A polyomino of 13 squares in the magnetic field B = 1.5

· ■ · · ·
■ ■ ■ ■ ■
■ ■ ■ ■ ■
■ ■ · · ·

These unit squares have the origin at the picture's lower left corner. Bound the lowest eigenvalue λ₁ of the continuum (−i∇ − A)², with curl A = B and hard walls.

Bounds, including that on |A|, are rounded outwards (lower ones down, upper ones up). Percentages come from the printed bounds.

The flux is 1.5×13/2π = 3.10 quanta. Take A = B(−0.6y + 1.1, 0.4x − 0.8).

hull corner | A/B | squared
(5, 1) | (0.5, 1.2) | 1.69
(5, 3) | (−0.7, 1.2) | 1.93
(2, 4) | (−1.3, 0) | 1.69
(1, 4) | (−1.3, −0.4) | 1.85
(0, 3) | (−0.7, −0.8) | 1.13
(0, 0) | (1.1, −0.8) | 1.85
(2, 0) | (1.1, 0) | 1.21

So |A| ≤ 1.39B, and by the triangle inequality no √λₙ moves faster than 1.39 per unit of B. If the bound so carried for level n exceeds Ritz value n − 1, Lehmann–Goerisch restores tight lower bounds below n. Each step thus spends at least one level. At B = 0, where Lehmann–Goerisch starts the chain from Liu's bound on a higher level, 2.3558 ≤ λ₁ ≤ 2.3561. Each row carries one bound to the next field, checks it against the Ritz value below it, and encloses λ₁ there.

at the old B | new B | carried bound | Ritz | λ₁
λ₂₂ ≥ 27.72 | 0.08 | (√27.72 − 0.1112)² ≥ 26.56 | λ₂₁ ≤ 26.32 | 2.356 to 2.357
λ₂₀ ≥ 25.74 | 0.19 | (√25.74 − 0.1529)² ≥ 24.21 | λ₁₉ ≤ 23.92 | 2.360 to 2.361
λ₁₉ ≥ 23.76 | 0.23 | (√23.76 − 0.0556)² ≥ 23.22 | λ₁₈ ≤ 23.10 | 2.362 to 2.364
λ₁₇ ≥ 22.65 | 0.33 | (√22.65 − 0.139)² ≥ 21.34 | λ₁₆ ≤ 21.15 | 2.370 to 2.371
λ₁₆ ≥ 21.01 | 0.4 | (√21.01 − 0.0973)² ≥ 20.12 | λ₁₅ ≤ 20.02 | 2.377 to 2.378
λ₁₅ ≥ 19.96 | 0.44 | (√19.96 − 0.0556)² ≥ 19.46 | λ₁₄ ≤ 19.35 | 2.381 to 2.382
λ₁₄ ≥ 19.25 | 0.62 | (√19.25 − 0.2502)² ≥ 17.11 | λ₁₃ ≤ 17.02 | 2.407 to 2.408
λ₁₃ ≥ 16.96 | 0.67 | (√16.96 − 0.0695)² ≥ 16.39 | λ₁₂ ≤ 16.24 | 2.415 to 2.416
λ₁₂ ≥ 16.18 | 0.8 | (√16.18 − 0.1807)² ≥ 14.75 | λ₁₁ ≤ 14.66 | 2.441 to 2.442
λ₁₁ ≥ 14.60 | 0.88 | (√14.60 − 0.1112)² ≥ 13.76 | λ₁₀ ≤ 13.60 | 2.458 to 2.460
λ₁₀ ≥ 13.54 | 0.92 | (√13.54 − 0.0556)² ≥ 13.13 | λ₉ ≤ 13.02 | 2.468 to 2.469
λ₉ ≥ 12.96 | 1.07 | (√12.96 − 0.2085)² ≥ 11.50 | λ₈ ≤ 11.45 | 2.507 to 2.508
λ₈ ≥ 11.41 | 1.09 | (√11.41 − 0.0278)² ≥ 11.22 | λ₇ ≤ 11.17 | 2.513 to 2.514
λ₇ ≥ 11.11 | 1.28 | (√11.11 − 0.2641)² ≥ 9.419 | λ₆ ≤ 9.245 | 2.572 to 2.573
λ₆ ≥ 9.181 | 1.35 | (√9.181 − 0.0973)² ≥ 8.600 | λ₅ ≤ 8.530 | 2.596 to 2.597
λ₅ ≥ 8.506 | 1.5 | (√8.506 − 0.2085)² ≥ 7.333 | λ₄ ≤ 6.500 | 2.65136 to 2.65172

After 16 steps with 1476 quintic functions (4.2 s), 2.65136 ≤ λ₁ ≤ 2.65172, a width of 0.12% of the magnetic shift, which is about 2.65172 − 2.3558 = 0.29592. Also 3.656 ≤ λ₂ ≤ 3.657 and 5.008 ≤ λ₃ ≤ 5.009. The Landau bound λ₁ ≥ B reaches 57% of λ₁, and the diamagnetic bound, which is the field-free 2.3558, reaches 89%. Uncertified, the field-free state has the position covariance C ≈ [0.661, 0.096; 0.096, 0.251], so its shift B² det C/tr C ≈ 0.387 in the best linear gauge is 1.31 times the true one.